Density-matrix conditions for a 12-site piece of the triangular lattice in the Hubbard model

The sites, with one orbital each, lie on a triangular grid:

 1   2   3           4
   5       6   7   8   9  10
            11      12

The 15 nearest-neighbour bonds are 1–2–3, 6–7–8–9–10, 1–5, 2–5, 3–6, 4–8, 4–9, 6–11, 7–11, 8–12 and 9–12. The Hamiltonian is H = −t Σ hᵢⱼ + Σ εᵢnᵢ + U Σ nᵢ↑nᵢ↓, where hᵢⱼ = Σσ (c†ᵢσ cⱼσ + h.c.) hops along a bond. Here t = 1 and U = 8, so energies are in units of t. The site energy εᵢ is −2 on site 7, and 0 elsewhere.

We bound E₀, the lowest energy of this finite lattice model with 10 electrons and any spin, by minimizing ⟨H⟩ under conditions that every two-electron density matrix obeys. The dual solutions are verified in interval arithmetic.

Bounds are rounded outwards (lower ones down, upper ones up). Gaps, gains and their percentages come from the printed numbers.

The one-electron levels are −3.425, −2.496, −2.170, −0.819, −0.311, 0, 0.181, 1 (twice), 1.481, 1.755 and 1.804, so 10 free electrons close a shell below a gap of 0.311. The best determinant found, which breaks spin symmetry with |n↑ − n↓| up to 0.93, gives E₀ ≤ −8.020 and a Lanczos vector of spin 1 over 627,264 determinants gives E₀ ≤ −10.174, a correlation energy of 2.154.

Averaged over spin rotations and the four permutations of the sites that preserve H, the one- and two-electron density matrices have 2967 distinct entries, which fix ⟨H⟩ and are tied by ⟨Σnᵢ⟩ = 10 and ⟨c†c(Σnᵢ − 10)⟩ = 0. Condition D asks for ⟨A†A⟩ ≥ 0 for every combination A of products cc, which gives blocks of 78 singlet and 66 triplet pairs. Alone, it lets all 45 electron pairs take the ground state of two electrons with the one-body terms divided by 9. That energy is at least −0.6643 for a singlet and −0.6580 for a triplet, so E₀ ≥ 45×(−0.6643) = −29.8935. This puts 7.27 electrons in one orbital.

Q does the same for c†c†, and G for c†c less a constant, with 144 charge and 144 spin operators. T1 and T2 ask for ⟨A†A + AA†⟩ ≥ 0 with A made of ccc or of c†cc, in which three-electron terms cancel. Here their terms lie on at most two sites or on one of the 19 connected triples. Symmetry splits the blocks further.

conditions | largest block | seconds | E₀ ≥ | gap/correlation energy
DQ | 57 | 8.1 | −14.787 | 214%
DG | 102 | 15 | −11.859 | 78%
DQG | 102 | 17 | −11.524 | 63%
DQG + T1 | 119 | 20 | −11.109 | 43%
DQG + T2 terms within a bond | 102 | 18 | −11.377 | 56%
DQG + T2 terms on any two sites | 286 | 24 | −10.946 | 36%
DQG + T1 + T2 | 367 | 41 | −10.658 | 22%

The optima found violate the missing conditions by these lowest eigenvalues, for A with a unit vector of coefficients over distinct products of spin orbitals.

optimum | Q (singlet, triplet) | G (charge, spin) | T1 (spin ½, 3/2) | T2 (spin ½, 3/2)
D | −3.9, −3.9 | −17, −29 | −3.5, −3.2 | −22, −22
DQ | imposed | −0.61, −0.67 | −0.12, −0.060 | −0.67, −0.67
DG | −0.070, −0.0044 | imposed | −0.075, −0.020 | −0.089, −0.053
DQG | imposed | imposed | −0.052, −0.023 | −0.077, −0.052
DQG + T1 | imposed | imposed | imposed | −0.050, −0.041

A most violated T2 operator at the DQG optimum has 2%, 66% and 32% of its weight on one, two and three sites. Of the 0.866 that T1 and T2 gain together, T1 alone brings 48% and T2 within bonds 17%. Taking one block out of DQG lowers its unrounded bound by 2.256 for D's singlets, 0.715 for G's spin block, 0.335 for Q's singlets, 0.084 for G's charge block and 0.018 for D's triplets, and by under 0.001 for Q's triplets. Some of the uncertified optimal moments compare with the symmetry-averaged trial state's as follows.

moment | DQ | DQG | all five | trial state
⟨n₁⟩ | 0.782 | 0.786 | 0.783 | 0.783
⟨n₂⟩ | 0.808 | 0.770 | 0.740 | 0.721
⟨n₃⟩ | 0.873 | 0.863 | 0.890 | 0.909
⟨n₄⟩ | 0.865 | 0.868 | 0.869 | 0.860
⟨n₆⟩ | 0.806 | 0.807 | 0.819 | 0.886
⟨n₁↑n₁↓⟩ | 0.003 | 0.018 | 0.024 | 0.025
⟨n₂↑n₂↓⟩ | 0.004 | 0.021 | 0.031 | 0.030
⟨n₃↑n₃↓⟩ | 0.008 | 0.014 | 0.028 | 0.039
⟨n₄↑n₄↓⟩ | 0.004 | 0.014 | 0.018 | 0.022
⟨n₆↑n₆↓⟩ | 0.006 | 0.017 | 0.030 | 0.036
⟨h₁₂⟩ | 0.931 | 0.861 | 0.876 | 0.847
⟨h₁₅⟩ | 1.322 | 0.998 | 0.987 | 1.044
⟨h₂₃⟩ | 0.897 | 0.730 | 0.741 | 0.733
⟨h₃₆⟩ | 0.976 | 0.761 | 0.816 | 0.925
⟨h₄₈⟩ | 0.849 | 0.703 | 0.692 | 0.719
⟨S₁·S₂⟩ | −0.410 | −0.191 | −0.176 | −0.145
⟨S₁·S₅⟩ | −0.943 | −0.332 | −0.320 | −0.395
⟨S₂·S₃⟩ | −0.494 | −0.187 | −0.172 | −0.161
⟨S₃·S₆⟩ | −0.575 | −0.246 | −0.293 | −0.461
natural occupation 4 | 1.655 | 1.230 | 1.299 | 1.486
natural occupation 5 | 0.959 | 0.984 | 0.991 | 1.000
natural occupation 6 | 0.944 | 0.974 | 0.964 | 0.992
natural occupation 7 | 0.200 | 0.459 | 0.474 | 0.448

As U varies, the first three rungs give these lower bounds.

U | best determinant | trial spin | E₀ ≤ | DQ | DG | DQG | last gap/correlation energy
−4 | −29.795 | 0 | −31.243 | −183.248 | −31.651 | −31.493 | 17%
1 | −16.133 | 1 | −16.250 | −16.783 | −16.330 | −16.307 | 49%
2 | −14.224 | 1 | −14.686 | −16.028 | −14.945 | −14.879 | 42%
4 | −10.965 | 1 | −12.423 | −15.312 | −13.224 | −13.056 | 43%
8 | −8.020 | 1 | −10.174 | −14.787 | −11.859 | −11.524 | 63%
16 | −6.573 | 1 | −8.624 | −14.443 | −11.118 | −10.548 | 94%